Closing an energy window from both sides: 6 electrons in 6 orbitals of acrylonitrile

Acrylonitrile (C₃H₃N, SMILES C=CC#N, with its heavy atoms numbered from the left). Bond lengths in Å: C1–C2 1.33; C2–C3 1.41; C3–N 1.15. We keep 6 electrons in 6 localized RHF/cc-pVDZ orbitals, and freeze the other 22. Filled in the mean field: 1 = σ(C2–C3), 2 = π(C3–N), 3 = π(C1–C2). Empty: 4 = π*(C1–C2), 5 = π*(C3–N), 6 = σ*(C2–C3).

H = Σ h_pq E_pq + ½ Σ (pq|rs)(E_pq E_rs − δ_qr E_ps), where E_pq = a_p†a_q + b_p†b_q, and a and b annihilate up and down electrons. Our bounds are for this finite model, defined by these rounded integrals, with h_pq = h_qp, (pq|rs) = (qp|rs) = (rs|pq) and all others zero. Repulsion integrals under 10 were replaced by their mean field. All energies are in millihartree.
h11 = −3118, h22 = −2186, h33 = −2073, h44 = −1741, h55 = −1869, h66 = −1962, h16 = 40, h23 = −120, h24 = −5, h25 = −262, h34 = 286, h35 = −42, h45 = −7
(11|11) = 739, (11|22) = 377, (11|33) = 385, (11|44) = 385, (11|55) = 434, (11|66) = 684, (22|22) = 528, (22|33) = 221, (22|44) = 216, (22|55) = 524, (22|66) = 368, (33|33) = 447, (33|44) = 458, (33|55) = 246, (33|66) = 407, (44|44) = 501, (44|55) = 240, (44|66) = 414, (55|55) = 553, (55|66) = 424, (66|66) = 694
(12|12) = 18, (13|13) = 22, (14|14) = 18, (15|15) = 31, (16|16) = 152, (24|24) = 10, (25|25) = 148, (26|26) = 11, (34|34) = 131, (35|35) = 17, (36|36) = 15, (46|46) = 21, (56|56) = 27
(11|16) = −18, (11|23) = 38, (11|25) = 116, (11|34) = −110, (11|35) = 13, (11|45) = 30, (22|16) = −77, (22|24) = 41, (22|25) = −36, (22|34) = −35, (22|35) = 45, (33|16) = 66, (33|24) = −26, (33|25) = 44, (33|34) = −15, (33|35) = −39, (33|45) = 19, (44|16) = 77, (44|24) = −31, (44|25) = 41, (44|35) = −43, (44|45) = 17, (55|16) = −89, (55|23) = 11, (55|24) = 37, (55|25) = −15, (55|34) = −45, (55|35) = 46, (66|16) = 11, (66|23) = 32, (66|25) = 109, (66|34) = −117, (66|45) = 38
(12|13) = 14, (12|15) = 22, (12|26) = −12, (12|56) = −21, (13|14) = −18, (13|15) = 14, (13|36) = 13, (13|46) = −18, (13|56) = −14, (14|36) = −14, (14|46) = 18, (15|26) = −17, (15|56) = −26, (16|24) = −16, (16|25) = −35, (16|34) = −36, (16|35) = −32, (16|45) = 10, (23|25) = 22, (23|34) = −17, (24|25) = −13, (25|34) = −10, (25|45) = 21, (26|56) = 16, (34|45) = −26, (36|46) = −16

We want a narrow window on the energy E of the lowest singlet. Is the lower bound or the trial state more at fault? The variational 2-RDM (two-electron reduced density matrix) lower bound, or bootstrap, is a semidefinite program. Its unknowns are the one- and two-body moments (expectation values), and it minimizes ⟨H⟩ under conditions that the true state meets. The moments that it finds, the minimizer, need not be those of any state. They can be taken real, and averaged over spin rotations and the changes of orbitals' signs that leave H unchanged. We start with the sum rules ⟨N⟩ = 6, ⟨E_pq N⟩ = 6⟨E_pq⟩ and ⟨S²⟩ = 0, and with ⟨O†O⟩ ≥ 0 for every O that removes two electrons (the P condition), adds two (Q) or moves one (G). At each step we try further conditions, going on to larger ones, up to a limit, if none gains much. We shortlist them by their results, and from that list keep the cheapest that gains at least two thirds as much as the best. We then try some larger trial states, and take the smallest that would gain more than that condition did. As if full CI were out of reach, we allow at most 148 coefficients.

For orbital 1, say, α1 = a1†a1, β1 = b1†b1, α1′ = 1 − α1, n1 = E11, m1 = 2 − n1, S1 is its spin, and z1, s1 and d1 project on zero, single and double occupation. A configuration lists the number of electrons in each orbital. The upper bound comes from a cheap configuration-interaction (CI) trial state, here CI in the configurations 222000, 220200, 202020, 022002, 121101 and 121011, at −9246.574. Its main configurations, with their weights rounded down, are 222000 94.4%, 220200 2.8%, 202020 2.1%, 022002 0.36%, 121101 0.10%, 121011 0.09%. We start from the minimizer's likeliest configuration, and add others, now and later, in order of their gains in perturbation theory. Numbers are computed in floating point unless they are called proved. Proved bounds are rounded outwards. Unproved energies and gains can be off by 1 in their last digit, as we round them so that they add up. Working uses the printed numbers, an expectation value given without working uses the unrounded moments, and a 0 may be a small number rounded.

Step 1. P, Q and G give −9260.677, which leaves a gap of 14.103. We show a few of the moments, rounded, in units of 10⁻⁵. We mostly pick ones that differ a lot from the trial state's, or that a test below depends on.
moment | meaning | trial state | minimizer
n4 | electrons in π*(C1–C2) | 5904 | 7802
m1n6 | holes in σ(C2–C3) times electrons in σ*(C2–C3) | 1663 | 2799
m2n4 | holes in π(C3–N) times electrons in π*(C1–C2) | 0 | 1915
m2n5 | holes in π(C3–N) times electrons in π*(C3–N) | 8516 | 11367
E52² | a pair from π(C3–N) to π*(C3–N) | −28354 | −31963
E21E65 | electrons from σ(C2–C3) to π(C3–N) and from π*(C3–N) to σ*(C2–C3) | 0 | 2255
E61E52 | electrons from σ(C2–C3) to σ*(C2–C3) and from π(C3–N) to π*(C3–N) | 0 | 5510
Against the trial state, the minimizer changes the terms of H that move no electrons by +22.27. Among the others, it saves most on moving two electrons from σ(C2–C3) and π(C3–N) to π*(C3–N) and σ*(C2–C3) (−5.59), then a pair from π(C3–N) to π*(C3–N) (−5.34), then a pair from π(C1–C2) to π*(C1–C2) (−5.07).
With K = n4 + n5 + n6 electrons excited, ⟨K(K − 1)⟩/⟨K⟩ would be 1 for double excitations alone. It is 1.00 in the trial state and 1.46 in the minimizer, whose excitations come in larger bunches.

Erdahl's T1 condition is ⟨O†O + OO†⟩ ≥ 0 for any sum O of products of three annihilators. The three-body terms cancel. T2 is like T1, but for products of a creator followed by two annihilators. The negative eigenvalues of the whole T1 matrix, over spin orbitals, add up to −12210 in those units, with most weight on products of the orbitals 125 (11%), 346 (11%), 256 (6%) and 134 (6%). Those of T2 add up to −56614, led by 6†25 (3%), 5†25 (3%), 1†34 (3%) and 5†34 (3%).

To find the numbered tests, we scan thousands of simple inequalities at the minimizer, and pick a few that it breaks, favouring short ones with a large estimated gain.

(1) This tests the amplitude for moving two electrons from σ(C2–C3) and π(C3–N) to π*(C3–N) and σ*(C2–C3) with the T1 operators u = b1a2a5, v = a1b1a6 and w = a5b5a6, writing (u,v) for ⟨u†v + vu†⟩.
(u,u) = ⟨β1α2α5 + β1′α2′α5′⟩ = ⟨½ n5 + ¼ m1m2 − ¼ m1n5 − ¼ m2n5 − ⅓ S1·S2 − ⅓ S1·S5 + ⅓ S2·S5⟩ = ½(5839) + ¼(1114) − ¼(1326) − ¼(11367) − ⅓(−74) − ⅓(88) + ⅓(−32) ≈ 9.4
(v,v) = ⟨α1β1α6 + α1′β1′α6′⟩ = ⟨½ n6 + z1 − ½ m1n6⟩ = ½(1574) + 612 − ½(2799) = −0.5, which is already impossible
(w,w) = ⟨α5β5α6 + α5′β5′α6′⟩ = ⟨1 − n5 − ½ n6 + d5 + ½ n5n6⟩ = 100000 − 5839 − ½(1574) + 2801 + ½(1266) = 96808
(u,v) = ⟨−a1†a6†a5a2⟩ = ⟨−⅙ E12E65 + ⅙ E62E15⟩ = −⅙(130) + ⅙(99) ≈ −5.2
(u,w) = ⟨a6†b5†b1a2⟩ = ⟨⅓ E51E62 + ⅙ E61E52⟩ = ⅓(5102) + ⅙(5510) = 2619
(v,w) = ⟨a5†b5†b1a1⟩ = ⟨½ E51²⟩ = ½(−5042) = −2521
For O = 20u − 17v − w, (O,O) = 400(9.4) + 289(−0.5) + 96808 − 680(−5.2) − 40(2619) + 34(−2521) = −86514.5, which is impossible. The trial state gives 106689. Mixing in 86514.5/193203.5 ≈ 45% of the trial state would repair it, so alone it can close at most that much of the gap.

(2) This tests the amplitude for moving two electrons from σ(C2–C3) and π*(C3–N) to π(C3–N) and σ*(C2–C3) with the T2 operators u = E21a6, v = E26a1 and w = E56a6.
(u,u) = ⟨m1 − ½ m1m2 − ½ m1n6 + ½ m2n6 − 2 S1·S2⟩ = 1571 − ½(1114) − ½(2799) + ½(1058) − 2(−74) = 291.5
(v,v) = ⟨m1 − ½ m1m2 − ½ m1n6 + ½ m2n6 − 2 S2·S6⟩ = 1571 − ½(1114) − ½(2799) + ½(1058) − 2(78) = −12.5, which is already impossible
(w,w) = ⟨½ n5 + d6 − ½ n5n6⟩ = ½(5839) + 625 − ½(1266) = 2911.5
(u,v) = ⟨−½ m1 + ¼ m1m2 + ¼ m1n6 − ¼ m2n6 + S1·S2 − S1·S6 + S2·S6⟩ = −½(1571) + ¼(1114) + ¼(2799) − ¼(1058) + (−74) − (−248) + 78 ≈ 180
(u,w) = ⟨½ E21E65⟩ = ½(2255) = 1127.5
(v,w) = ⟨−½ E21E65 − ½ E61E25⟩ = −½(2255) − ½(−876) = −689.5
For O = 2u − 2v − w, (O,O) = 4(291.5) + 4(−12.5) + 2911.5 − 8(180) − 4(1127.5) + 4(−689.5) = −4680.5, which is impossible. The trial state gives 2925. So alone it can close at most 4680.5/7605.5 ≈ 62% of the gap.

Braces limit O to some orbitals. Three sets in braces give the orbitals for each of O's three factors. Doublet or quartet limits O to that spin.
A condition's cost is its number of Lagrange multipliers: one for an equation or inequality, and r(r + 1)/2 for each spin block with r rows, which makes 2034 for P, Q and G. Its least eigenvalue is that of its matrix at the current minimizer, in the moments' units, with a row for each distinct product of operators. Its gain is the rise in the bound when we add it and solve again.
To search for good orbitals for a type of condition, we estimate the gains of many choices, solve with up to three of the most promising, and list the best. Other candidates may just take the orbitals of a numbered test. In all we solve with 12 conditions, and list 6.
condition | cost | least eigenvalue | gain
(1) alone | 1 | – | 0.262
(2) alone | 1 | – | 0.221
(2) with any coefficients | 6 | −521 | 0.228
quartet T1 on {1,3,4,5,6} | 55 | −112 | 0.266
T1 on {1,2,5,6} | 220 | −225 | 1.634
T1 on {5,6}{1,2,4}{1,2,6} | 370 | −249 | 1.702
We keep T1 on {1,2,5,6}, and the gap falls to 12.469.

We can also lower the upper bound. The trial state has 8 coefficients, one for each spin-adapted configuration, and we try some with more.
trial state | coefficients | fall in energy
the same CI with 112011 and 202110 added | 11 | 3.090
the same CI with 112011, 202110, 200220 and 220110 added | 13 | 4.786
CI with no singly occupied orbital (DOCI) | 20 | −0.898
multireference CISD (up to two electrons moved from 222000, 220200 or 202020) | 112 | 8.051
We move to the same CI with 112011 and 202110 added, at −9249.664, and the gap falls to 9.379.

Step 2. The unit is now 10⁻⁴.
moment | meaning | trial state | minimizer
n4 | electrons in π*(C1–C2) | 597 | 785
z3 | π(C1–C2) empty | 287 | 377
m3n5 | holes in π(C1–C2) times electrons in π*(C3–N) | 9 | 202
m3n6 | holes in π(C1–C2) times electrons in σ*(C2–C3) | 19 | 126
E43² | a pair from π(C1–C2) to π*(C1–C2) | −3284 | −3696
⟨K(K − 1)⟩/⟨K⟩ is 1.45, against 1.00 in the trial state.

The negative eigenvalues of T1 add up to −966, led by 346 (11%), 134 (9%), 125 (8%) and 256 (6%). Those of T2 add up to −4106, led by 2†34 (4%), 3†25 (3%), 4†25 (3%) and 3†36 (3%).

(3) This tests the amplitude for moving two electrons from σ(C2–C3) and π*(C1–C2) to π(C1–C2) and σ*(C2–C3) with the T1 operators u = a1b3a6, v = a1b2a6 and w = a1b1a4.
(u,u) = ⟨α1β3α6 + α1′β3′α6′⟩ = ⟨½ n6 + ¼ m1m3 − ¼ m1n6 − ¼ m3n6 − ⅓ S1·S3 + ⅓ S1·S6 − ⅓ S3·S6⟩ = 3
(v,v) = ⟨α1β2α6 + α1′β2′α6′⟩ = ⟨½ n6 + ¼ m1m2 − ¼ m1n6 − ¼ m2n6 − ⅓ S1·S2 + ⅓ S1·S6 − ⅓ S2·S6⟩ = 7
(w,w) = ⟨α1β1α4 + α1′β1′α4′⟩ = ⟨½ n4 + z1 − ½ m1n4⟩ = 384
(u,v) = ⟨−b3†b2α1′ + b3†b2α6⟩ = ⟨−⅓ E32m1 + ⅓ E32n6 + ⅙ E31E12 + ⅙ E62E36⟩ = −16
(u,w) = ⟨a6†b3†b1a4⟩ = ⟨⅓ E31E64 + ⅙ E61E34⟩ = 65
(v,w) = ⟨a6†b2†b1a4⟩ = ⟨⅓ E21E64 + ⅙ E61E24⟩ = −11
For O = 7u + 4v − w, (O,O) = 49(3) + 16(7) + 384 + 56(−16) − 14(65) − 8(−11) = −1075, which is impossible. The trial state gives 296.

(4) The spin of σ*(C2–C3) can couple to π(C1–C2) only while that holds one electron, and S3·S6 is −¾ in a singlet and ¼ in a triplet. So S3·S6 ≤ ¼ s3.
⟨¼ s3 − S3·S6⟩ = ¼(16) − 9 = −5, which is impossible. The trial state gives 3.3. So alone it can close at most 5/8.3 ≈ 60% of the gap.

We can ask that a few orbitals have a positive reduced density matrix, with only the electron numbers and spins that the other orbitals can complete. Its higher moments are new unknowns, shared with any other condition on those orbitals. A density matrix has a row for each allowed state. Higher moments are chosen to make the least eigenvalue as large as possible, even where kept conditions share them.
We solve with 13 conditions, and list 7.
condition | cost | least eigenvalue | gain
(4) alone | 1 | – | 0.018
(3) with any coefficients | 6 | −17 | 0.110
T1 on {1}{4,6}{1,2,3} | 65 | −28 | 0.172
density matrix of {2,4,5} | 105 | −2.0 | 0.473
T1 on {2,3,4,5} | 220 | −33 | 1.291
T1 on {5,6}{1,2,4}{1,2,6} | 370 | −16 | 0.222
T1 on {3,4,5}{3,4,5}{1,2,4,5,6} | 685 | −30 | 1.637
The last addition has cut the gain of T1 on {5,6}{1,2,4}{1,2,6} from 1.702 to 0.222. We keep T1 on {2,3,4,5}, and the gap falls to 8.088.

trial state | coefficients | fall in energy
the same CI with 200220, 220110, 020202, 112101, 022020, 002022, 211200 and 211110 added | 21 | 3.675
CI with a fixed number of electrons in each group of orbitals (2 in {1,6}, 2 in {2,5}, 2 in {3,4}) | 37 | −0.519
CISD (up to two electrons moved from 222000) | 55 | 2.399
multireference CISD (up to two electrons moved from 222000 or 220200) | 85 | 4.456
We move to the same CI with 200220, 220110, 020202, 112101, 022020, 002022, 211200 and 211110 added, at −9253.339, and the gap falls to 4.413.

Step 3.
moment | meaning | trial state | minimizer
m1m3 | holes in σ(C2–C3) times holes in π(C1–C2) | 25 | 119
m3n4 | holes in π(C1–C2) times electrons in π*(C1–C2) | 1376 | 1488
m3n5 | holes in π(C1–C2) times electrons in π*(C3–N) | 52 | 184
n4n5 | electrons in π*(C1–C2) times electrons in π*(C3–N) | 51 | 176
E43² | a pair from π(C1–C2) to π*(C1–C2) | −3594 | −3699
Against the trial state, the minimizer changes the terms of H that move no electrons by +7.80. Among the others, it saves most on moving a pair from π(C1–C2) to π*(C1–C2) (−1.38), then two electrons from σ(C2–C3) and π(C1–C2) to π*(C3–N) and σ*(C2–C3) (−1.31), then a pair from π(C3–N) to π*(C3–N) (−1.14).
⟨K(K − 1)⟩/⟨K⟩ is 1.37, against 1.06 in the trial state.

The negative eigenvalues of T1 add up to −562, led by 346 (17%), 125 (13%), 134 (11%) and 146 (8%). Those of T2 add up to −2469, led by 6†25 (4%), 3†36 (4%), 1†34 (4%) and 3†13 (3%).

(5) This tests the amplitude for moving two electrons from σ(C2–C3) and π*(C1–C2) to π(C1–C2) and σ*(C2–C3) with the T2 operators u = E36a1, v = E31a6 and w = E46a6.
(u,u) = ⟨m1 − ½ m1m3 − ½ m1n6 + ½ m3n6 − 2 S3·S6⟩ = 6
(v,v) = ⟨m1 − ½ m1m3 − ½ m1n6 + ½ m3n6 − 2 S1·S3⟩ = 37
(w,w) = ⟨½ n4 + d6 − ½ n4n6⟩ = 397
(u,v) = ⟨−½ m1 + ¼ m1m3 + ¼ m1n6 − ¼ m3n6 + S1·S3 − S1·S6 + S3·S6⟩ = 8
(u,w) = ⟨−½ E31E64 − ½ E61E34⟩ = −67
(v,w) = ⟨½ E31E64⟩ = 112
For O = 3u − 2v + w, (O,O) = 9(6) + 4(37) + 397 − 12(8) + 6(−67) − 4(112) = −347, which is impossible. The trial state gives 244. So alone it can close at most 347/591 ≈ 59% of the gap.

(6) This tests the amplitude for moving two electrons from σ(C2–C3) and π*(C1–C2) to π(C1–C2) and σ*(C2–C3) with the T1 operators u = a3a4b6, v = a1a4b4 and w = a3a5b6.
(u,u) = ⟨α3α4β6 + α3′α4′β6′⟩ = ⟨½ m3 − ¼ m3n4 − ¼ m3n6 + ¼ n4n6 + ⅓ S3·S4 − ⅓ S3·S6 − ⅓ S4·S6⟩ = ½(770) − ¼(1488) − ¼(119) + ¼(86) + ⅓(−6) − ⅓(9) − ⅓(−6) = 1.75
(v,v) = ⟨α1α4β4 + α1′α4′β4′⟩ = ⟨½ m1 + d4 − ½ m1n4⟩ = ½(142) + 369 − ½(104) = 388
(w,w) = ⟨α3α5β6 + α3′α5′β6′⟩ = ⟨½ m3 − ¼ m3n5 − ¼ m3n6 + ¼ n5n6 + ⅓ S3·S5 − ⅓ S3·S6 − ⅓ S5·S6⟩ = ½(770) − ¼(184) − ¼(119) + ¼(76) + ⅓(−5) − ⅓(9) − ⅓(−10) ≈ 327
(u,v) = ⟨a3†b6†b4a1⟩ = ⟨⅓ E31E64 + ⅙ E61E34⟩ = ⅓(225) + ⅙(−91) ≈ 60
(u,w) = ⟨−a5†a4α3′ + a5†a4β6⟩ = ⟨−⅙ E54m3 + ⅓ E54n6 − ⅙ E53E34 + ⅙ E64E56⟩ = −⅙(−160) + ⅓(22) − ⅙(−79) + ⅙(0) ≈ 47
(v,w) = 0
For O = 7u − v − w, (O,O) = 49(1.75) + 388 + 327 − 14(60) − 14(47) + 2(0) ≈ −697, which is impossible. The trial state gives 283. So alone it can close at most 697/980 ≈ 71% of the gap.

We solve with 13 conditions, and list 8.
condition | cost | least eigenvalue | gain
(6) alone | 1 | – | 0.092
(5) alone | 1 | – | 0.057
(6) with any coefficients | 6 | −14 | 0.095
quartet T1 | 210 | −15 | 0.278
T1 on {1,3,4,6} | 220 | −19 | 0.751
T2 on {1,5,6} | 423 | −3.9 | 0.096
T1 on {3,4,5}{3,4,5}{1,2,4,5,6} | 685 | −24 | 0.750
density matrix of {1,3,4,6} | 860 | −0.81 | 1.006
We keep T1 on {1,3,4,6}, and the gap falls to 3.662.

trial state | coefficients | fall in energy
the same CI with 220020 and 202200 added | 23 | 0.354
the same CI with 220020, 202200, 201210, 110211, 022200, 211020, 210120 and 101121 added | 31 | 0.918
multireference CISD (up to two electrons moved from 222000 or 220200) | 85 | 0.781
multireference CISD (up to two electrons moved from 222000, 220200 or 202020) | 112 | 1.286
We move to the same CI with 220020, 202200, 201210, 110211, 022200, 211020, 210120 and 101121 added, at −9254.257, and the gap falls to 2.744.

Step 4.
moment | meaning | trial state | minimizer
m3n4 | holes in π(C1–C2) times electrons in π*(C1–C2) | 1405 | 1466
m3n5 | holes in π(C1–C2) times electrons in π*(C3–N) | 66 | 147
m3n6 | holes in π(C1–C2) times electrons in σ*(C2–C3) | 27 | 80
n4n5 | electrons in π*(C1–C2) times electrons in π*(C3–N) | 59 | 148
E61E53 | electrons from σ(C2–C3) to σ*(C2–C3) and from π(C1–C2) to π*(C3–N) | 574 | 730
⟨K(K − 1)⟩/⟨K⟩ is 1.30, against 1.07 in the trial state.

The negative eigenvalues of T1 add up to −515, led by 125 (15%), 346 (13%), 134 (10%) and 256 (9%). Those of T2 add up to −1975, led by 6†25 (4%), 1†34 (4%), 1†25 (3%) and 5†15 (3%).

(7) This tests the amplitude for moving an electron from π*(C1–C2) to π*(C3–N) with the T1 operators u = a3a4a6, v = a1a4a5 and w = a3a5a6.
(u,u) = ⟨α3α4α6 + α3′α4′α6′⟩ = ⟨½ m3 − ¼ m3n4 − ¼ m3n6 + ¼ n4n6 + ⅓ S3·S4 + ⅓ S3·S6 + ⅓ S4·S6⟩ = 4
(v,v) = ⟨α1α4α5 + α1′α4′α5′⟩ = ⟨½ m1 − ¼ m1n4 − ¼ m1n5 + ¼ n4n5 + ⅓ S1·S4 + ⅓ S1·S5 + ⅓ S4·S5⟩ = 58
(w,w) = ⟨α3α5α6 + α3′α5′α6′⟩ = ⟨½ m3 − ¼ m3n5 − ¼ m3n6 + ¼ n5n6 + ⅓ S3·S5 + ⅓ S3·S6 + ⅓ S5·S6⟩ = 337
(u,v) = ⟨a3†a6†a5a1⟩ = ⟨⅙ E31E65 − ⅙ E61E35⟩ = 10
(u,w) = ⟨−a5†a4α3′ + a5†a4α6⟩ = ⟨−⅙ E54m3 + ⅙ E54n6 − ⅙ E53E34 − ⅙ E64E56⟩ = 44
(v,w) = ⟨−a3†a6†a4a1⟩ = ⟨−⅙ E31E64 + ⅙ E61E34⟩ = −48
For O = 7u − 2v − w, (O,O) = 49(4) + 4(58) + 337 − 28(10) − 14(44) + 4(−48) = −323, which is impossible. The trial state gives 148.

T2′ extends T2 by letting each of its two squares add its own single annihilators, on any of the same orbitals, to O. Three-positivity is ⟨O†O⟩ ≥ 0 for every O with terms of degree one and three, with the three-body moments as new unknowns.
We solve with 20 conditions, and list 9.
condition | cost | least eigenvalue | gain
density matrix of {1,4,5} | 105 | −1.1 | 0.065
T1 on {1,3}{4,5}{5,6} | 126 | −8.5 | 0.092
T1 on {1,4,5,6} | 220 | −7.6 | 0.071
T2 on {1,2,3} | 423 | −7.9 | 0.029
density matrix of {1,3,4,6} | 860 | −0.22 | 0.255
three-positivity on {1,4,5} | 1094 | −7.0 | 0.043
all of T1 | 2695 | −23 | 1.378
T2′ on {2,3,4,5} | 2928 | −6.0 | 0.215
T2′ on {1,3,4,5}†{1,3}{1,3,4,5,6} | 3181 | −23 | 0.225
We keep all of T1, and the gap falls to 1.366.

trial state | coefficients | fall in energy
the same CI with 221100, 220002, 120111 and 212010 added | 36 | 0.193
the same CI with 221100, 220002, 120111, 212010, 120021, 202002, 002112 and 020220 added | 40 | 0.270
multireference CISD (up to two electrons moved from 222000, 220200 or 202020) | 112 | 0.368
CISDT (up to three electrons moved from 222000) | 120 | −1.849
The condition gained more, so the trial state stays.

Step 5.
moment | meaning | trial state | minimizer
m2m3 | holes in π(C3–N) times holes in π(C1–C2) | 42 | 115
m3n5 | holes in π(C1–C2) times electrons in π*(C3–N) | 66 | 144
n4n5 | electrons in π*(C1–C2) times electrons in π*(C3–N) | 59 | 137
E43² | a pair from π(C1–C2) to π*(C1–C2) | −3622 | −3666
E61E53 | electrons from σ(C2–C3) to σ*(C2–C3) and from π(C1–C2) to π*(C3–N) | 574 | 660
Against the trial state, the minimizer changes the terms of H that move no electrons by +3.19. Among the others, it saves most on moving a pair from π(C1–C2) to π*(C1–C2) (−0.57), then two electrons from σ(C2–C3) and π(C1–C2) to π*(C3–N) and σ*(C2–C3) (−0.55), then a pair from π(C3–N) to π*(C3–N) (−0.55).
⟨K(K − 1)⟩/⟨K⟩ is 1.24, against 1.07 in the trial state.

The whole T1 matrix has hardly any negative part. The negative eigenvalues of T2 add up to −202, led by 4†34 (5%), 6†16 (5%), 5†25 (5%) and 5†34 (5%).

We solve with 11 conditions, and list 7.
condition | cost | least eigenvalue | gain
T2 on {1,2,3} | 423 | 4.5 | 0.000
density matrix of {1,3,4,6} | 860 | −0.06 | 0.062
three-positivity on {1,2,3} | 1094 | 2.2 | 0.000
density matrices of {1,2,5,6} and {2,3,4,5} | 1720 | −0.21 | 0.233
quartet T2 on {1,2,3,4,5}†{1,3,4,5,6}{2,3,4,5,6} | 2850 | −2.5 | 0.105
T2 on {1,3,4,5,6} | 9150 | −4.7 | 0.046
T2′ on {1,2,3,4,5,6}†{1,2,3,6}{1,2,3,4,6} | 14076 | −9.9 | 0.436
We keep T2′ on {1,2,3,4,5,6}†{1,2,3,6}{1,2,3,4,6}, and the gap falls to 0.930.

trial state | coefficients | fall in energy
the same CI with 221100 and 220002 added | 33 | 0.110
the same CI with 221100, 220002, 120111 and 212010 added | 36 | 0.193
CI with at most two singly occupied orbitals | 110 | −5.671
multireference CISD (up to two electrons moved from 222000, 220200 or 202020) | 112 | 0.368
The condition gained more, so the trial state stays.

We stop here, as the conditions have grown too costly.

These five additions cost 17431. Leaving out each addition in turn would lose 0.000, 0.000, 0.000, 0.227 and 0.436. So T1 on {1,2,5,6}, for one, could now be dropped. For comparison, with the last trial state, P, Q and G would leave 1.366 with all of T1 at a cost of 2695, or 0.619 with all of T2′ at a cost of 30201.

For the conditions that we kept, the Lagrange multipliers write H as a constant plus terms with nonnegative expectation values (a sum-of-squares certificate, too long to print). Rounding them and the trial state, checking in exact arithmetic and rounding the result outwards proves −9255.188 ≤ E ≤ −9254.257.
Evaluating the certificate in the trial state shows where the remaining gap is, rounded so as to add up: 0.042 in P, 0.035 in Q, 0.219 in G, 0.231 in all of T1 and 0.403 in T2′ on {1,2,3,4,5,6}†{1,2,3,6}{1,2,3,4,6}. The other conditions have under 0.001 each. Full CI, which is affordable here, gives −9254.767, so 0.510 of the gap is the trial state's own error.